A local average in the Ising antiferromagnet in a field on the diamond lattice with two types of bond

The infinite diamond lattice has sites A and B in each cell (x,y,z). With a bare letter meaning cell 0, the bonds of type 1 are the translates of A–B and A–B(−1,0,0); those of type 2 are the translates of A–B(0,−1,0) and A–B(0,0,−1). Each site has a spin + or −, and δᵢⱼ is 1 for equal spins and 0 otherwise, while uᵢ is 1 for + and 0 for −. The Boltzmann weight has a factor (3/5)^δᵢⱼ for each bond of type 1, (2/5)^δᵢⱼ for each bond of type 2 and 5^uᵢ for each site. Up to a shift of the energy's zero, that is H = −ΣJσᵢσⱼ − hΣσᵢ with βJ₁ = −0.255, βJ₂ = −0.458 and βh = 0.805. Bound ⟨uᵢ⟩ on site B, averaged over the lattice's symmetries, in any periodic Gibbs state.

Bounds are rounded outwards (lower ones down, upper ones up), and the gaps between them come from the printed numbers.

Averaging over lattice symmetries keeps a state Gibbs. In a Gibbs state any finite set of free sites has Boltzmann probabilities given its boundary (the Dobrushin–Lanford–Ruelle equations), but the boundary's distribution is unknown. So any quantity's average lies between its least and greatest conditional mean, and terms that average to zero by symmetry may be added to it first. The tables give these conditional means, with one boundary state for each distinct row of means, and in each ⟨X⟩ is the wanted average.

Let site 0 = A be free, with the boundary 1 = B, 2 = B(−1,0,0), 3 = B(0,−1,0), 4 = B(0,0,−1). Take X = u₀, Y = (u₁ + u₂ + u₃ + u₄)/4 and V = (u₃ + u₄)/2. By symmetry ⟨X⟩ = ⟨Y⟩ and ⟨X⟩ = ⟨V⟩.
boundary | odds +:− | X | Y | V | X − (1/2)(X − Y) + (1/15)(X − V) | X − (3/8)(X − Y) − (1/7)(X − V)
++++ | 36:125 | 36/161 | 1 | 1 | 541/966 | 0.626
+++− | 9:5 | 9/14 | 3/4 | 1/2 | 0.706 | 0.6626
++−− | 45:4 | 45/49 | 1/2 | 0 | 0.770 | 0.630
+−++ | 4:5 | 4/9 | 3/4 | 1 | 0.5602 | 0.638
+−+− | 5:1 | 5/6 | 1/2 | 1/2 | 0.689 | 0.661
+−−− | 125:4 | 125/129 | 1/4 | 0 | 0.674 | 0.561
−−++ | 20:9 | 20/29 | 1/2 | 1 | 0.574 | 2153/3248
−−+− | 125:9 | 125/134 | 1/4 | 1/2 | 0.620 | 0.615
−−−− | 3125:36 | 0.9886 | 0 | 0 | 0.5602 | 0.477
X − (1/2)(X − Y) + (1/15)(X − V) is least at ++++, so ⟨X⟩ ≥ 541/966. X − (3/8)(X − Y) − (1/7)(X − V) is greatest at −−++, so ⟨X⟩ ≤ 2153/3248.

Let sites 0 = B(0,−1,0) and 1 = A be free, with the boundary 2 = A(0,−1,0), 3 = A(1,−1,0), 4 = A(0,−1,1), 5 = B, 6 = B(−1,0,0), 7 = B(0,0,−1). Take X = (u₀ + u₁)/2, Y = (u₂ + u₃ + u₄ + u₅ + u₆ + u₇)/6 and V = (u₂ + u₃ + u₅ + u₆)/4. By symmetry ⟨X⟩ = ⟨Y⟩ and ⟨X⟩ = ⟨V⟩.
boundary | odds ++:+−:−+:−− | X | Y | V | X − (3/20)(X − Y) − (1/12)(X − V) | X − (19/37)(X − Y) + (5/33)(X − V)
++++++ | 324:1125:1125:625 | 207/457 | 1 | 1 | 0.581 | 0.6510
+++++− | 324:180:1125:100 | 279/494 | 5/6 | 1 | 0.641 | 0.637
++++−+ | 36:45:125:25 | 11/21 | 5/6 | 3/4 | 0.589 | 0.648
++++−− | 180:36:625:20 | 0.593 | 2/3 | 3/4 | 0.617 | 0.607
+++−−+ | 180:81:625:45 | 533/931 | 2/3 | 1/2 | 0.581 | 0.632
+++−−− | 4500:324:15625:180 | 0.60471 | 1/2 | 1/2 | 0.58028 | 0.567
++−++− | 81:45:45:4 | 18/25 | 2/3 | 1 | 0.735 | 0.650
++−+−+ | 36:45:20:4 | 137/210 | 2/3 | 3/4 | 0.663 | 0.645
++−+−− | 225:45:125:4 | 310/399 | 1/2 | 3/4 | 0.733 | 0.639
++−−−+ | 900:405:500:36 | 0.735 | 1/2 | 1/2 | 0.680 | 0.650
++−−−− | 5625:405:3125:36 | 0.804 | 1/3 | 1/2 | 0.708 | 0.608
+−++−+ | 4:5:5:1 | 3/5 | 2/3 | 1/2 | 0.602 | 0.649
+−++−− | 100:20:125:4 | 115/166 | 1/2 | 1/2 | 0.648 | 0.623
+−+−−+ | 100:45:125:9 | 185/279 | 1/2 | 1/4 | 0.604 | 0.642
+−+−−− | 2500:180:3125:36 | 0.711 | 1/3 | 1/4 | 0.616 | 0.587
+−−+−− | 625:125:125:4 | 250/293 | 1/3 | 1/2 | 0.746 | 0.640
+−−−−+ | 2500:1125:500:36 | 0.796 | 1/3 | 1/4 | 0.681 | 0.641
+−−−−− | 15625:1125:3125:36 | 0.891 | 1/6 | 1/4 | 0.729 | 0.616
−−+−−+ | 2500:1125:1125:81 | 0.750 | 1/3 | 0 | 0.625 | 0.650
−−+−−− | 62500:4500:28125:324 | 0.8257 | 1/6 | 0 | 0.658 | 0.612
−−−−−− | 390625:28125:28125:324 | 0.936 | 0 | 0 | 0.718 | 0.597
X − (3/20)(X − Y) − (1/12)(X − V) is least at +++−−−, so ⟨X⟩ ≥ 0.5802. X − (19/37)(X − Y) + (5/33)(X − V) is greatest at ++++++, so ⟨X⟩ ≤ 0.6510.

Using every such identity gives a linear program for the boundary states' probabilities. Each row below adds one set of free sites, which replaces any that it contains. Gaps are relative to |⟨uᵢ⟩ − 1/2|, the distance from random states, which is 0.126 at the last row's midpoint.
region added | unknowns | ⟨uᵢ⟩ ≥ | ⟨uᵢ⟩ ≤ | gap | time
each single site | 9 | 0.560 | 0.663 | 82% | <0.01 s
B(−1,0,0), A | 24 | 0.582 | 0.655 | 58% | <0.01 s
B(0,−1,0), A | 48 | 0.598 | 0.648 | 40% | 0.02 s
B(0,0,−1), A(0,1,−1), A | 108 | 0.603 | 0.641 | 30% | 0.02 s
A, B, A(1,0,0) | 168 | 0.604 | 0.641 | 29% | 0.04 s
B(0,0,−1), A(0,1,−1), B(0,−1,0), A | 372 | 0.606 | 0.640 | 27% | 0.1 s
B(0,0,−1), B(−1,1,−1), A(0,1,−1), B(−1,0,0), A | 1,460 | 0.613 | 0.638 | 20% | 5 s
B(0,0,−1), A(0,1,−1), B(0,1,−1), A, B, A(0,1,0) | 1,492 | 0.615 | 0.637 | 17% | 4 s

In row 5, the range is [0.230, 0.978] from one region and its own symmetries alone, [0.593, 0.644] with identities between single sites and [0.604, 0.642] with those between pairs. The largest shifts, in total variation, that each neighbour alone can cause in a site's distribution sum to as much as 2×64/261 + 2×135/322 ≈ 1.33, so Dobrushin's criterion does not apply. With the weight (3/5)^(δᵢⱼ) changed to w^(δᵢⱼ), row 5 gives [0.523, 0.604] at w = 1/4, [0.555, 0.625] at w = 2/5, [0.634, 0.653] at w = 3/4 and [0.647, 0.659] at w = 5/6.